Weighted Anderson clusters for the spin-1 Heisenberg chain of edge-sharing pentagons

Each cell n ∈ ℤ has spins aₙ, bₙ and cₙ of length 1 (ħ = 1), and

H = Σₙ [aₙ·bₙ₊₁ + bₙ·cₙ + cₙ·aₙ₊₁ + aₙ·bₙ].

Bound the ground-state energy per cell, e, by sharing each coupling among its copies in a finite cluster, equally and then optimally.

Gaps come from the printed, rounded bounds.

If the translates of K add up to H, then e is at least K's lowest level. All bounds are verified and rounded outwards. On the consecutive sites a₁, b₁, c₁, a₂, b₂ (written a₁…b₂), equal shares give

K = a₁·b₂ + b₁·c₁ + c₁·a₂ + (1/2) (a₁·b₁ + a₂·b₂).

The lowest sectors of K begin at −5.2424 for total spin 0 (6 multiplets), −5.127 for 1 (15), −3.747 for 2 (15) and −1.704 for 3 (10). The lowest is a root of 4λ⁴ + 34λ³ + 56λ² − 88λ − 123. So e ≥ −5.243.

On a₁…c₂, equal shares give

K = a₁·b₂ + (1/2) (b₁·c₁ + b₂·c₂ + a₁·b₁ + a₂·b₂) + c₁·a₂.

The lowest sectors of K begin at −5.129 for total spin 0 (15 multiplets), −5.124 for 1 (36), −4.668 for 2 (40) and −3.316 for 3 (29). So e ≥ −5.129.

The lowest multiplet has ⟨b₁·c₁⟩ = −0.41 and ⟨b₂·c₂⟩ = −1.46; ⟨a₁·b₁⟩ = −1.44 and ⟨a₂·b₂⟩ = −0.08. To first order, moving part of a positive coupling to a copy with a higher mean raises the level. Optimizing and rounding gives

K = a₁·b₂ + 0.6 b₁·c₁ + 0.4 b₂·c₂ + c₁·a₂ + 0.3 a₁·b₁ + 0.7 a₂·b₂.

The lowest sectors of K begin at −4.813 for total spin 0, −5.053 for 1, −4.957 for 2 and −3.610 for 3. So e ≥ −5.053.

Matrix-product states of bond dimension χ give e ≤ −4.067 (χ = 2), −4.311 (χ = 4), −4.377 (χ = 8), −4.417 (χ = 16), −4.440 (χ = 32) and −4.449 (χ = 48). For 7 of the 10 clusters tried, picked by their results, the table has the lower bound with equal shares, that level's total spin, and the bound with optimized shares. A gap is the distance to −4.449 as a fraction of |e| ≈ 4.449.

cluster | spins | states | equal shares | total spin | gap | optimized | gap | time
a₁…b₂ | 5 | 243 | −5.243 | 0 | 18% | −5.243 | 18% | 0.01 s
a₁…c₂ | 6 | 729 | −5.129 | 0 | 15% | −5.053 | 14% | 0.04 s
a₁…a₃ | 7 | 2187 | −5.221 | 0 | 17% | −5.053 | 14% | 0.07 s
b₁…b₃ | 7 | 2187 | −5.221 | 0 | 17% | −5.053 | 14% | 0.07 s
c₁…c₃ | 7 | 2187 | −4.930 | 0 | 11% | −4.921 | 11% | 0.06 s
a₁…b₃ | 8 | 6561 | −5.080 | 0 | 14% | −4.836 | 8.7% | 0.2 s
a₁…c₃ | 9 | 19683 | −4.926 | 1 | 11% | −4.725 | 6.2% | 0.6 s

So −4.725 ≤ e ≤ −4.449. The lower bound comes from the row a₁…c₃, whose shares are listed below. Optimized, c₁…c₃ already beats the −4.926 of nine spins with equal shares. On a₁…c₂ optimizing gains 0.076. With the rest kept equal, reweighting bₙ·cₙ alone recovers 42% of the unrounded gain; aₙ·bₙ alone, 89% (separate gains need not add up).

On a₁…c₃, the rounded shares below, listed from left to right, prove e ≥ −4.725. At the optimum, some state of the lowest level gives all copies of a term one mean. The means are uncertified.

term | copies' means at equal shares | new shares | common mean at the optimum | trial state
aₙ·bₙ₊₁ | −1.60, −1.31 | 0.29, 0.71 | −1.335 | −1.229
bₙ·cₙ | −1.25, −1.20, −1.36 | 0.3, 0.44, 0.26 | −1.279 | −1.317
cₙ·aₙ₊₁ | −1.50, −1.55 | 0.63, 0.37 | −1.359 | −1.317
aₙ·bₙ | −1.16, 0.09, −0.96 | 0.13, 0.59, 0.28 | −0.751 | −0.587

With coupling J on aₙ·bₙ, the cluster a₁…c₂ has these rounded best shares. The upper bounds use χ ≤ 16.

J | equal-share bound | shares of bₙ·cₙ | aₙ·bₙ | e ≥ | e ≤
0.25 | −4.721 | 0.52, 0.48 | 0.08, 0.17 | −4.667 | −4.170
0.5 | −4.825 | 0.55, 0.45 | 0.15, 0.35 | −4.735 | −4.215
1.5 | −5.604 | 0.5, 0.5 | 0.6, 0.9 | −5.585 | −4.975
2 | −6.239 | 0.47, 0.53 | 0.83, 1.17 | −6.182 | −5.666